Moment hierarchy for the spin-1/2 XY model in a field on the diamond lattice, h = 1.5

Spins 1/2 with Pauli matrices X, Y, Z sit on the infinite diamond lattice. Its 3D cell has two sites (A1, A2), and A2(1,0,0) is A2 shifted by (1,0,0) cells. Each cell's four bonds are equivalent, with J = 1: A1–A2, A1–A2(1,0,0), A1–A2(0,1,0), A1–A2(0,0,−1).
H = Σ J (XᵢXⱼ + YᵢYⱼ) − h Σ Zᵢ counts each bond once, with h = 1.5. Bound the ground-state energy per site, e.

Bounds and proved ranges are rounded outwards (lower ends down, upper ends up). Gaps and percentages come from the printed numbers.

Let t be the mean of ⟨XX + YY⟩ over the bonds and m that of ⟨Z⟩ over the sites. Then e = 2t − 1.5 m. Averaged over spin rotations about z, a bond has ⟨XX⟩ = ⟨YY⟩ = t/2. Squares give a first bound. Products are symmetrized, so that anticommuting strings cancel, and a string outside H is bounded by ±1.
Call A1 site 0 and A2, A2(1,0,0), A2(0,1,0), A2(0,0,−1) sites 1 to 4, with T₁ = X₀X₁+X₀X₂+X₀X₃+X₀X₄+Y₀Y₁+Y₀Y₂+Y₀Y₃+Y₀Y₄ and T₂ = Z₀. For V = −2.33 − 0.33 T₁ + T₂,
  0 ≤ V² = 5.4289 + 1.5378 T₁ − 4.66 T₂ + 0.1089 T₁² − 0.66 T₁T₂ + T₂².
On average T₁ = 4t, T₂ = m, T₁² ≤ 40, T₁T₂ = 0 and T₂² = 1, so 6.1512 t − 4.66 m ≥ −10.7849.
Multiplying by 0.3219 gives e ≥ −3.47166 + R, with the remainder R = 0.01993 t + 0.00006 m (rounded away from zero). Since t ≥ −2 and m ≥ −1, R ≥ −0.03992. So e ≥ −3.5116.

Any state bounds e from above. These repeat a unit along the given cell vectors, perhaps with commuting or disjoint gates on top, so that interval arithmetic can evaluate them on the infinite lattice.
optimized unit | repeated by | e ≤
two unentangled spins | (1,0,0) (0,1,0) (0,0,1) | −2.2812
two spins with 4 commuting gates exp(−iθSᶻSᶻ), one a bond, in local axes | (1,0,0) (0,1,0) (0,0,1) | −2.3977
one 16-site cluster | (2,−1,0) (1,0,2) (0,2,0) | −2.3610
one 14-site cluster joined by three 4-site and one 2-site gate | (2,−1,0) (1,0,2) (0,2,1) | −2.4030

The matrix ⟨P†Q⟩ over any list of operators is positive semidefinite in every state. A ground state averaged over symmetries keeps its energy, so entries can be equated under translations and 48 point operations, and many vanish or coincide by spin symmetries and time reversal. Optimizing over the remaining entries, or moments, is a semidefinite program, whose dual certificate is verified in interval arithmetic. The list is centred on A1, with 1 included, and reach is the sum of an operator's sites' distances from the centre, in bonds. For example, with A1, A2, A2(1,0,0), A2(0,1,0) as sites 0 to 3, the matrix's real part includes
P \ Q | X₀ | X₁ | X₂ | iZ₀Y₂ | iZ₀Y₃
X₀ | 1 | (1/2)t | (1/2)t | (1/2)t | (1/2)t
X₁ | (1/2)t | 1 | ⟨X₁X₂⟩ | 0 | 0
X₂ | (1/2)t | ⟨X₁X₂⟩ | 1 | −⟨Z₀Z₂⟩ | 0
iZ₀Y₂ | (1/2)t | 0 | −⟨Z₀Z₂⟩ | 1 | ⟨X₁X₂⟩
iZ₀Y₃ | (1/2)t | 0 | 0 | ⟨X₁X₂⟩ | 1

rung | operators added (how many) | moments | e ≥ | relative gap to −2.4030 | uncertified t, m | seconds
1 | X, Y, Z to reach 1 (15); H's own bond strings to reach 1 (8) | 6 | −2.9381 | 22% | −1.26, 0.28 | <0.1
2 | X, Y, Z to reach 3 (123); H's own bond strings to reach 3 (32) | 59 | −2.9381 | 22% | −1.26, 0.28 | 0.1
3 | other Pauli strings on bonds to reach 1 (28) | 81 | −2.5299 | 5.3% | −1.04, 0.31 | 0.2
4 | products of spins two steps apart to reach 2 (162) | 208 | −2.4759 | 3.0% | −1.01, 0.30 | 0.6
5 | three-spin products to reach 2 (162) | 294 | −2.4680 | 2.7% | −1.00, 0.31 | 2
6 | X, Y, Z to reach 5 (441); H's own bond strings to reach 5 (104); other Pauli strings on bonds to reach 3 (112) | 1239 | −2.4478 | 1.9% | −0.99, 0.32 | 12
Three-spin products live on connected triples.

Starting from rung 5's −2.4680, each group of operators is either dropped or extended by one shell, and the extensions' gains were used to choose rung 6:
operators | e ≥ if dropped | next reach (how many) | moments | e ≥ if extended
X, Y, Z | −2.4886 | 4 (249) | 579 | −2.4581
H's own bond strings | −2.4710 | 5 (104) | 453 | −2.4680
other Pauli strings on bonds | −2.4709 | 3 (112) | 397 | −2.4615
products of spins two steps apart | −2.5013 | not run | – | –
three-spin products | −2.4759 | 3 (486) | 557 | −2.4594
Dropping products of spins two steps apart costs most, 0.0333 or 51% of that rung's gap. Of the extensions that were run, that of X, Y, Z gains most, 0.0099 or 15% of that rung's gap. Adding other Pauli strings on bonds gained 0.4082 at first, but only 0.0029 of that is lost by dropping them now.

Rung 6 raises the −3.5116 worked out above to −2.4478, with a separate certificate that isn't printed. So −2.4478 ≤ e ≤ −2.4030, which is 0.1218 to 0.1666 below the unentangled state's −2.2812. Diagonalizing 16 sites with periods (2,−1,0) (1,0,2) (0,2,0) gives an uncertified −2.4735, which the lower bound rules out for the infinite lattice. Minimizing and maximizing a mean under rung 5 and e ≤ −2.4030 bounds it too.
symmetry-averaged mean | rung 6, uncertified | best trial state | proved range
t | −0.987 | −0.958 | −1.097 to −0.843
m | 0.316 | 0.325 | 0.139 to 0.478
XX on A1–A1(1,0,0) (2 steps) | 0.423 | not run | 0.348 to 0.487
XX on A1–A2(1,1,0) (3 steps) | −0.414 | not run | −0.494 to −0.292
XX on A1–A2(−1,0,0) (3 steps) | −0.412 | not run | −0.502 to −0.272
XX on A1–A1(1,1,1) (4 steps) | 0.415 | not run | 0.147 to 0.582
XX on A1–A1(1,1,0) (4 steps) | 0.412 | not run | not run

At other values of h, rung 5 and a state with commuting gates, its repeating unit and angles chosen afresh for each row, give these bounds, beside the rung's uncertified means:
h | e ≥ | e ≤ | relative gap | t | m | XX on A1–A1(1,0,0)
0 | −2.2434 | −2.1581 | 4.0% | −1.12 | 0.00 | 0.46
0.5 | −2.2675 | −2.1844 | 3.8% | −1.11 | 0.10 | 0.46
1 | −2.3421 | −2.2638 | 3.5% | −1.07 | 0.20 | 0.45
2 | −2.6489 | −2.5887 | 2.3% | −0.91 | 0.42 | 0.40
2.5 | −2.8884 | −2.8399 | 1.7% | −0.77 | 0.54 | 0.35
3.5 | −3.5601 | −3.5401 | 0.56% | −0.36 | 0.81 | 0.18